Choosing moments to bound the energy of [3]dendralene in the Hubbard model

The molecule is C₆H₈, with the SMILES C=CC(=C)C=C. Its six carbons, numbered in that order, have one π orbital each, and the five bonds are 1–2–3–4, 5–6 and 3–5. The Hamiltonian is H = −Σ tᵢⱼhᵢⱼ + U Σ nᵢ↑nᵢ↓, where hᵢⱼ = Σσ (c†ᵢσ cⱼσ + h.c.) hops along a bond. The hopping tᵢⱼ is 0.9 on 2–3 and 3–5, and 1.1 on the other bonds, with U = 1.

E₀ is the lowest energy of this finite lattice model with six π electrons. Which of 10 families of constraints raise a lower bound on it most cheaply?

Bounds are rounded outwards (lower ones down, upper ones up). Unless stated otherwise, gaps and percentages come from the printed numbers.

The Hückel levels are ±1.907, ±1.100 and ±0.634, so six free electrons close a shell below a gap of 1.268, at a total of −7.28. With the interaction, the best determinant found gives E₀ ≤ −5.783306, and a Lanczos vector of spin 0 over 400 determinants gives E₀ ≤ −5.925883. Their difference, 0.142577, serves as the correlation energy.

A ground state makes the matrix ⟨A†B⟩ positive semidefinite for A, B in any list of operators, and has ⟨A†(Σnᵢ − 6)⟩ = 0, so the least ⟨H⟩ under these conditions is a lower bound. The first list has 1, cᵢσ, nᵢ, nᵢ↑nᵢ↓, cᵢ↑cᵢ↓, the spins Sᵢ and their adjoints. Averaging over spin rotations, particle–hole conjugation and the symmetry (1↔6, 2↔5) leaves 45 unknown moments, and the bound is −7.283308, which up to rounding is no better than dropping the interaction. No state has the optimal moments found. They make atom 3 empty, single and double with probabilities p₀ = 0.000, p₁ = 1.000 and p₂ = 0.000, for which Cauchy–Schwarz limits √(⟨h₂₃⟩² + ⟨h₃₄⟩² + ⟨h₃₅⟩²) to √(8p₁)(√p₀ + √p₂) = 0.00, yet they have √(0.708² + 1.731² + 0.708²) = 2.00.

At atom 3 the equations of motion are
  [c₃↑, H] = −0.9c₂↑ − 1.1c₄↑ − 0.9c₅↑ + n₃↓c₃↑,
  [n₃↓c₃↑, H] = n₃↓c₃↑ − 0.9(n₃↓c₂↑ − S⁻₃c₂↓ + c†₂↓c₃↑c₃↓) − 1.1(n₃↓c₄↑ − S⁻₃c₄↓ + c†₄↓c₃↑c₃↓) − 0.9(n₃↓c₅↑ − S⁻₃c₅↓ + c†₅↓c₃↑c₃↓).
They suggest some of these 10 candidates, each taken together with adjoints, spin-rotated images and i ↔ j:
- Hubbard operators: nᵢ↓cᵢ↑ on the 6 atoms
- bond hops: c†ᵢσ cⱼσ′ on the 5 bonds
- spin-dressed electrons: Sᶻᵢcⱼ↑ + S⁻ᵢcⱼ↓ on the 5 bonds
- pair-dressed holes: c†ⱼ↓cᵢ↑cᵢ↓ on the 5 bonds
- spin-3/2 operators: S⁺ᵢcⱼ↓ on the 5 bonds
- exchange operators: Sᵢ·Sⱼ on the 5 bonds
- distant pair dressings: c†ₖ↓cᵢ↑cᵢ↓ on the 5 pairs i, k two bonds apart
- distant pairs: cᵢσ cₖσ′ on the 5 pairs i, k two bonds apart
- two-site density matrices: ρ ⪰ 0 on the 5 bonds
- three-site density matrices: ρ ⪰ 0 on the 5 connected triples

Each round tries every candidate left. The table gives the share of the remaining gap that it closes, and in brackets the moments that it adds. Of those that close at least 2% and a third of the round's largest share, the best per added moment is kept. A row ends when its family is kept. We stop after six rounds. Figures for sets whose bounds aren't printed use unrounded values.

candidate | round 1 | round 2 | round 3 | round 4 | round 5 | round 6
Hubbard operators | 97% (11) | 93% (8)
bond hops | 94% (31) | 87% (31) | 15% (31) | 38% (28) | 5% (28) | 19% (22)
spin-dressed electrons | 0% (21) | 75% (18) | 73% (28)
pair-dressed holes | 77% (16) | 46% (16) | 24% (26) | 49% (41) | 28% (41)
spin-3/2 operators | 0% (16) | 1% (13) | 0% (13) | 42% (5)
exchange operators | 0% (16) | 0% (16) | 0% (16) | 0% (16) | 0% (16) | 0% (16)
distant pair dressings | 0% (24) | 0% (24) | 13% (34) | 5% (50) | 2% (50) | 20% (56)
distant pairs | 0% (28) | 0% (28) | 0% (23) | 0% (23) | 0% (23) | 0% (16)
two-site density matrices | 58% (3)
three-site density matrices | 92% (98) | 82% (95) | 39% (90) | 61% (77) | 36% (77) | 44% (61)

round | added | moments | largest block | seconds for the kept set | E₀ ≥ | gap/correlation energy
1 | two-site density matrices | 48 | 5 | 0.1 | −6.498661 | 402%
2 | Hubbard operators | 56 | 8 | 0.1 | −5.967001 | 29%
3 | spin-dressed electrons | 84 | 14 | 0.1 | −5.936978 | 7.8%
4 | spin-3/2 operators | 89 | 14 | 0.1 | −5.932331 | 4.5%
5 | pair-dressed holes | 130 | 20 | 0.1 | −5.930530 | 3.3%
6 | bond hops | 152 | 20 | 0.1 | −5.929661 | 2.6%

The spin-dressed electrons work together with the two-site density matrices: they raise the bound by under 0.001 in round 1, but by 0.428 in round 2. Once the Hubbard operators are in, the gain from bond hops falls from 0.497 to 0.006. Leaving one family out of the final set multiplies its gap by 1.13 (two-site density matrices), 4.8 (Hubbard operators), 4.4 (spin-dressed electrons), 1.01 (spin-3/2 operators), 1.63 (pair-dressed holes) and 1.23 (bond hops).

Here are some uncertified moments of the optima found, beside the symmetry-averaged trial state's. Spin correlations are left out where the energy needn't fix them yet.

moment | round 1 | round 2 | round 6 | trial state
⟨n₁↑n₁↓⟩ | 0.130 | 0.184 | 0.196 | 0.197
⟨n₂↑n₂↓⟩ | 0.130 | 0.199 | 0.205 | 0.205
⟨n₃↑n₃↓⟩ | 0.086 | 0.203 | 0.213 | 0.214
⟨n₄↑n₄↓⟩ | 0.086 | 0.173 | 0.194 | 0.197
⟨h₁₂⟩ | 1.753 | 1.807 | 1.824 | 1.828
⟨h₂₃⟩ | 0.930 | 0.724 | 0.699 | 0.694
⟨h₃₄⟩ | 1.507 | 1.664 | 1.698 | 1.703
⟨S₁·S₂⟩ | – | – | −0.399 | −0.399
⟨S₂·S₃⟩ | – | – | −0.059 | −0.055
⟨S₃·S₄⟩ | – | – | −0.346 | −0.345

The mean occupations per one-electron orbital, each rounded on its own, are:

level | round 1 | round 2 | round 6 | trial state
−1.907 | 1.981 | 1.992 | 1.988 | 1.987
−1.100 | 2.000 | 1.975 | 1.977 | 1.978
−0.634 | 1.981 | 1.930 | 1.963 | 1.967
0.634 | 0.019 | 0.070 | 0.037 | 0.033
1.100 | 0.000 | 0.025 | 0.023 | 0.022
1.907 | 0.019 | 0.008 | 0.012 | 0.013

With the multipliers checked in interval arithmetic, the families kept give −5.929661 ≤ E₀ ≤ −5.925883. For other values of U, here is the bracket with the first list and Hubbard operators, and the share of it that one more family closes.

U | 2 | 4 | 8 | 16
E₀ ≤ | −4.842 | −3.357 | −1.947 | −1.020
E₀ ≥ | −4.976 | −3.649 | −2.289 | −1.260
bond hops | 14% | 22% | 16% | 9%
spin-dressed electrons | 70% | 68% | 70% | 73%
pair-dressed holes | 18% | 12% | 7% | 3%
spin-3/2 operators | 0% | 0% | 0% | 0%
exchange operators | 0% | 0% | 0% | 0%
distant pair dressings | 9% | 4% | 1% | 0.1%
distant pairs | 0% | 0% | 0% | 0%
two-site density matrices | 0% | 0% | 0% | 0%
three-site density matrices | 63% | 82% | 91% | 94%